Lower bounds from smaller clusters, for charges (+3, +2, −2, −2) of masses (1.5, 1.5, 1, 1) in a plane

Four point charges move in a continuous plane, with H = Σ pᵢ²/2mᵢ + Σᵢ<ⱼ qᵢqⱼ/rᵢⱼ and ħ = 1. Particles 1 to 4 have charges +3, +2, −2, −2 and masses 1.5, 1.5, 1, 1. E is the bottom of the spectrum, at zero total momentum, with identical particles symmetric in space. Labels such as 13 name groups of particles. Bound E by splitting H.

Bounds are rounded outwards (lower ones down, upper ones up). Gaps, and percentages of them, come from the printed numbers.

If H is split into pieces, E is at least the sum of their ground energies. An attraction −g/r with kinetic energy νk²/2, where the momentum k is conjugate to the separation, has the ground energy −2g²/ν. An isolated pair has ν = 1/mᵢ + 1/mⱼ:
attracting pairs | g | ν | energy alone
13, 14 | 6 | 5/3 | −43.2
23, 24 | 4 | 5/3 | −19.2

Drop the repulsions (12, 34) and divide each particle's kinetic energy equally among its attractions. Rounded down, the pairs get ν₁₃ = ν₁₄ = ν₂₃ = ν₂₄ = 5/6, so E ≥ −2[2 × 36/(5/6) + 2 × 16/(5/6)] = −249.60. Better, particle 1 gives 0.5 to 13 and 0.5 to 14; 2 gives 0.5 to 23 and 0.5 to 24; 3 gives 0.67 to 13 and 0.33 to 23; 4 gives 0.67 to 14 and 0.33 to 24. Then ν₁₃ = ν₁₄ = 1.003; ν₂₃ = ν₂₄ = 0.6633, and E ≥ −2[2 × 36/1.003 + 2 × 16/0.6633] ≥ −240.06.

At zero total momentum p₁ can be eliminated, and any combination Σcₙpₙ with cⱼ − cᵢ = 1 (and c₁ = 0) is conjugate to the separation of i and j. A semidefinite program picks
k₁₃ = 0.473p₂ + p₃ + 0.289p₄, ν₁₃ = 1.359
k₁₄ = 0.473p₂ + 0.289p₃ + p₄, ν₁₄ = 1.359
k₂₃ = −0.593p₂ + 0.407p₃ − 0.142p₄, ν₂₃ = 1.031
k₂₄ = −0.593p₂ − 0.142p₃ + 0.407p₄, ν₂₄ = 1.031
To three decimals, Σνk² is 1.333p₂² + 1.664p₃² + 1.664p₄² + 1.333p₂·p₃ + 1.333p₂·p₄ + 1.333p₃·p₄, and twice the kinetic energy is 1.333p₂² + 1.667p₃² + 1.667p₄² + 1.333p₂·p₃ + 1.333p₂·p₄ + 1.333p₃·p₄. Unrounded, the latter minus the former is positive semidefinite. So E ≥ −2[2 × 36/1.359 + 2 × 16/1.031] ≥ −168.04.

A triple can also keep part of a repulsion. Each takes a positive part of the kinetic form, which fixes its three ν (rounded here, with their shares of the isolated values; the rest of each is spent in triples that lack that pair). Its energy is at least inf (hφ)/φ for its Hamiltonian h and any φ > 0 (Barta). Here log φ is a polynomial of 255 terms in compactified distances, and Bernstein expansions verify the infimum. With optimized shares:
134: potential −3.6/r₁₃ − 3.6/r₁₄ + 4/r₃₄, with ν₁₃ = 0.9297 (56%), ν₁₄ = 0.9297 (56%), ν₃₄ = 0.3525 (18%). Its pair 13 alone would have −27.88, and the triple is above −30.923.
123 (and likewise 124): potential −2.4/r₁₃ − 4/r₂₃ + 3/r₁₂, with ν₁₃ = 0.7084 (43%), ν₂₃ = 1.4222 (85%), ν₁₂ = 0.3087 (23%). Its pair 23 alone would have −22.50, and the triple is above −24.712, by a smaller φ of 107 terms.
No attraction goes to 234. So E ≥ −30.923 − 2 × 24.712 ≥ −80.35.

From above, 200 correlated Gaussians give E ≤ −70.13, in ball arithmetic. Relative to that energy:
pieces | E ≥ | gap | seconds
pairs, equal shares | −249.60 | 256% | –
pairs, tuned shares | −240.06 | 242% | –
pairs, mixed momenta | −168.04 | 140% | 0.02
triples | −80.35 | 15% | 110
Thus −80.35 ≤ E ≤ −70.13, from the row for triples. Triples close 90% of the gap that pairs leave.

The rest is uncertified. The triples' own trial energies add up to −78.44, so up to about 19% of their gap comes from bounding them, and the rest from the splitting. With the repulsions dropped, the best triples would give about −161. In the Gaussian state the repulsion is 27.8 (12) and 23.5 (34), or 52% of the pairs' gap of 97.91. Each triple's mean in that state exceeds its bound. The last column is the loss, relative to |E|, of the best splitting without that triple and its copies.
triple | mean | excess, over all copies | loss without it
134 | −27.083 | 3.840 | 25%
123 (×2) | −21.526 | 6.372 | 63%

The relaxations' optimal ⟨1/r⟩, beside the Gaussian state's:
pairs | coupling | pairs' optimum | triples' optimum | Gaussians
12 | +6 | dropped | 4.5 | 4.64
13, 14 | −6 | 17.7 | 11 | 11.2
23, 24 | −4 | 15.5 | 8.7 | 7.10
34 | +4 | dropped | 4.5 | 5.87